Frustrating spins 1/2 on an 11-site fragment of the face-centred cubic lattice

All 11 sites have spin s = 1/2. H = Σ J Sᵢ·Sⱼ over 24 bonds:
J = 2 on 1–7, 1–9, 2–7, 2–10, 3–9, 4–9, 4–10, 5–10, 6–9, 7–11, 8–10, 9–11, 10–11
J = 1 on 4–7
J = x on 1–3, 1–4, 1–6, 2–4, 2–5, 2–8, 3–6, 5–8, 7–9, 7–10
As x rises from 0, bound the first point x* at which the ground state's total spin changes.

Bounds are rounded outwards (lower ones down, upper ones up), and the intercepts and slopes of the states' lines are rounded up. Percentages come from the printed bounds.

Write H = A + xB. For x ≤ 0, Lieb–Mattis applies to the sublattices {1…6,8,11} and {7,9,10}, of spins 8×1/2 = 4 and 3×1/2 = 3/2, so S = 5/2. Let E be the lowest energy with S = 5/2, and F that of the other 5 sectors. Certified diagonalization (<0.1 s) gives, at x = 0:
S | multiplets | energy ≥ | slope ⟨B⟩ ≤
1/2 | 132 | −8.250 | 1.765
3/2 | 165 | −8.905 | 2.003
5/2 | 110 | −9.462 | 2.280
7/2 | 44 | −5.657 | 2.146
9/2 | 10 | −0.059 | 2.383
11/2 | 1 | 6.749 | 2.501

Split B into solvable pieces, with S(…) summing spins:
  0.5 S(1,3,6)² ≥ 0.5×(1/2)×(3/2) = 0.375; likewise S(2,5,8)²
  S₄·S(1,2) ≥ −(1/2)×(1 + 1) = −1
  S₇·S(9,10) ≥ −(1/2)×(1 + 1) = −1
Subtract the squares' s(s+1) terms, 3×0.75 = 2.25. So B ≥ 2×0.375 − 1 − 1 − 2.25 = −3.5. By Weyl, F ≥ −8.905 − 3.5x while E's state at x = 0 gives E ≤ −9.461 + 2.28x, so x* ≥ 0.556/5.78 ≥ 0.0961.

E and F are concave, so they lie above their chords and below their states' lines ⟨A⟩ + x⟨B⟩. The spin holds while one of E's lines is under F's chords, and has changed once one of F's lines is under E's chords. A coarse scan first finds the spin changed at x = 1, so start there.
x = 1: E ≥ −7.375 with line −9.077 + 1.703x, and F ≥ −8.29 (S = 3/2) with line −7.289 − 1x.
  −9.461 + 2.28x minus F's chord is −0.556 at 0 and 1.109 at 1, so x* ≥ 1×0.556/1.665 ≥ 0.33.
  −7.289 − 1x minus E's chord is 2.173 at 0 and −0.914 at 1, so x* ≤ 1×2.173/3.087 ≤ 0.71.
x = 0.5: E ≥ −8.353 with line −9.417 + 2.13x, and F ≥ −8.045 (S = 3/2) with line −8.416 + 0.745x.
  [0, 0.5] is safe: at worst, at 0.5, −8.352 < −8.045.
  −9.417 + 2.13x minus F's chord is −0.307 at 0.5 and 1.003 at 1, so x* ≥ 0.5 + 0.5×0.307/1.31 ≥ 0.617.
  −7.289 − 1x minus E's chord is 0.564 at 0.5 and −0.914 at 1, so x* ≤ 0.5 + 0.5×0.564/1.478 ≤ 0.691.
x = 0.73: E ≥ −7.878 with line −9.331 + 1.992x, and F ≥ −8.085 (S = 3/2) with line −7.704 − 0.52x.
  −9.331 + 1.992x minus F's chord is −0.29 at 0.5 and 0.20816 at 0.73, so x* ≥ 0.5 + 0.23×0.29/0.49816 ≥ 0.633.
  −7.704 − 0.52x minus E's chord is 0.389 at 0.5 and −0.2056 at 0.73, so x* ≤ 0.5 + 0.23×0.389/0.5946 ≤ 0.651.
x = 0.64: E ≥ −8.0599 with line −9.3743 + 2.0539x, and F ≥ −8.0449 (S = 3/2) with line −7.8102 − 0.3666x.
  [0.5, 0.64] is safe: at worst, at 0.64, −8.059 < −8.045.
  −9.3743 + 2.0539x minus F's chord is −0.014904 at 0.64 and 0.210047 at 0.73, so x* ≥ 0.64 + 0.09×0.014904/0.224951 ≥ 0.6459.
  −7.8102 − 0.3666x minus E's chord is 0.015076 at 0.64 and −0.199818 at 0.73, so x* ≤ 0.64 + 0.09×0.015076/0.214894 ≤ 0.6464.

So 0.6459 ≤ x* ≤ 0.6464. The width is 0.077% of the lower end, and Weyl's bound reached 15% of that end. To first order in x, S = 3/2 would cross at (−8.905 + 9.462)/(2.28 − 2.003) ≈ 2.01. Classical spins start to cant near 0.617. Further diagonalization finds a ground state with S = 3/2 at x = 0.648, 1, 1.5 and 2; S = 1/2 at x = 3, 5 and 10.